Bound states of a waveguide link with two leads

· A · · B · · ·
· C D · E · · ↑
· F G H I J K L
M N O · · P · ↓
Q · · · · · · ·

The lettered columns are 1, 2, 3, 1, 2, 3, 1 and 2 wide, and the rows, from the top, 2, 2, 3, 1 and 1 high. Each arrow continues its row or column to infinity. With hard walls, bound the eigenvalues λₙ of −∇² below the continuum.

Bounds are rounded outwards (lower ones down, upper ones up). Gaps and binding energies come from the printed numbers.

The leads are 2 wide, so the continuum's edge is π²/4 = 2.467401. Cutting off the leads and separating these pieces, with Neumann conditions on all sides that aren't entirely wall, can only lower any level that lies below the edge:

piece | size | hard on | levels/π²
A | 2×2 | left, right, top | too high: (1/2)² + (1/4)² = 5/16
BE | 2×4 | left, right, top | too high: (1/2)² + (1/8)² = 17/64
CDFG | 5×5 | left | (1/10)² + 0 = 1/100; (1/10)² + (1/5)² = 1/20; (3/10)² + 0 = 9/100; (3/10)² + (1/5)² = 13/100; (1/10)² + (2/5)² = 17/100; too high: (3/10)² + (2/5)² = 1/4
HI | 3×3 | bottom | 0 + (1/6)² = 1/36; (1/3)² + (1/6)² = 5/36; too high: 0 + (1/2)² = 1/4
JP | 3×4 | bottom, top | 0 + (1/4)² = 1/16; (1/3)² + (1/4)² = 25/144; too high: 0 + (1/2)² = 1/4
KL | 3×3 | right | (1/6)² + 0 = 1/36; (1/6)² + (1/3)² = 5/36; too high: (1/2)² + 0 = 1/4
MQ | 1×2 | left, bottom, top | too high: (1/2)² + (1/2)² = 1/2
NO | 5×1 | right, bottom | too high: (1/10)² + (1/2)² = 13/50

With eleven values below 1/4, at most eleven levels lie there. Hard walls around CDFGNO (5×6, with 61/900, 34/225 and 169/900) and HIJKL (9×3, with 10/81, 13/81 and 2/9) prove at least six.

Cut each lead off. A hard wall at the cut raises the levels. A Robin wall with the coefficient κ = √(t − ε), where t is that lead's threshold, can only lower any level that lies below the energy ε. With ε at the edge, finite elements (Lehmann–Goerisch from below, Ritz from above) bracket the count:

lead kept, in widths | Robin levels ≥ | hard levels ≤ | count | time
0 | 0.5788, 0.9021, 1.143, 1.352, 1.474, 1.718, 2.284, 2.494 | 0.5789, 0.9370, 1.228, 1.428, 1.582, 1.905, 2.313, 2.569 | 7 | 0.6 s
1/2 | 0.5788, 0.9250, 1.198, 1.399, 1.509, 1.755, 2.287, 2.493 | 0.5789, 0.9272, 1.205, 1.408, 1.526, 1.783, 2.297, 2.528 | 7 | 0.7 s
3/2 | 0.5788, 0.9260, 1.201, 1.403, 1.517, 1.766, 2.290, 2.490 | 0.5789, 0.9262, 1.202, 1.404, 1.518, 1.768, 2.293, 2.509 | 7 | 0.7 s

Putting ε at each level gives the lower bounds below, and trial tails that decay at the rate κ give the upper ones. Binding is the edge minus the upper bound.

n | κ | lower | upper | binding/edge | gap/binding
1 | 1.374 | 0.578858 | 0.578862 | 76.5% | 0.00021%
2 | 1.241 | 0.926097 | 0.926113 | 62.5% | 0.0010%
3 | 1.124 | 1.20164 | 1.20168 | 51.3% | 0.0032%
4 | 1.031 | 1.40370 | 1.40376 | 43.1% | 0.0056%
5 | 0.9746 | 1.51730 | 1.51734 | 38.5% | 0.0042%
6 | 0.8366 | 1.76733 | 1.76735 | 28.4% | 0.0029%
7 | 0.4194 | 2.29137 | 2.29145 | 7.13% | 0.045%

So exactly seven levels lie below the edge. The maps give the trial probabilities in percent (uncertified), with the sign of ψ, or ± where both signs matter.

n = 1, with under 1% in the leads:
 · <1  ·  · <1  ·  ·  ·
 ·  5 12  · <1  ·  ·  ·
 · 17 59  3  1 <1 <1 <1
<1  1  2  ·  · <1  ·  ·
<1  ·  ·  ·  ·  ·  ·  ·

n = 2, with under 1% in the leads:
  ·  <1   ·   ·  <1   ·   ·   ·
  ·  <1  <1   ·  +1   ·   ·   ·
  ·  −1  ±2  +3 +22 +57  +7  +4
 <1  <1  <1   ·   ·  +3   ·   ·
 <1   ·   ·   ·   ·   ·   ·   ·

n = 3, with 1% in the leads:
  ·  <1   ·   ·  <1   ·   ·   ·
  ·  −5  −3   ·  +1   ·   ·   ·
  ·  −7 ±15 +14 +21 −13 −10 −10
 <1  <1  <1   ·   ·  <1   ·   ·
 <1   ·   ·   ·   ·   ·   ·   ·

n = 4, with 1% in the leads:
  ·  −1   ·   ·  <1   ·   ·   ·
  · −15 −16   ·  <1   ·   ·   ·
  ·  ±8 ±26  <1  −7  ±5  +6 +10
 <1  +1  +4   ·   ·  <1   ·   ·
 <1   ·   ·   ·   ·   ·   ·   ·

n = 5, with 1% in the leads:
  ·  <1   ·   ·  <1   ·   ·   ·
  ·  −1 −10   ·  <1   ·   ·   ·
  · +21 ±23  −4  ±2 +10  −6 −16
 <1  +3  +2   ·   ·  +1   ·   ·
 <1   ·   ·   ·   ·   ·   ·   ·

n = 6, with 3% in the leads:
  ·  <1   ·   ·  <1   ·   ·   ·
  ·  +3  −4   ·  +2   ·   ·   ·
  · +11 ±12  +2 +20 −18  +3 +19
 <1  +1  <1   ·   ·  −2   ·   ·
 <1   ·   ·   ·   ·   ·   ·   ·

n = 7, with 1% in the leads:
  ·  +5   ·   ·  <1   ·   ·   ·
  · +27 ±14   ·  −1   ·   ·   ·
  ·  ±4 ±22  +8  ±5  ±7  +1  −3
 <1  <1  +2   ·   ·  <1   ·   ·
 <1   ·   ·   ·   ·   ·   ·   ·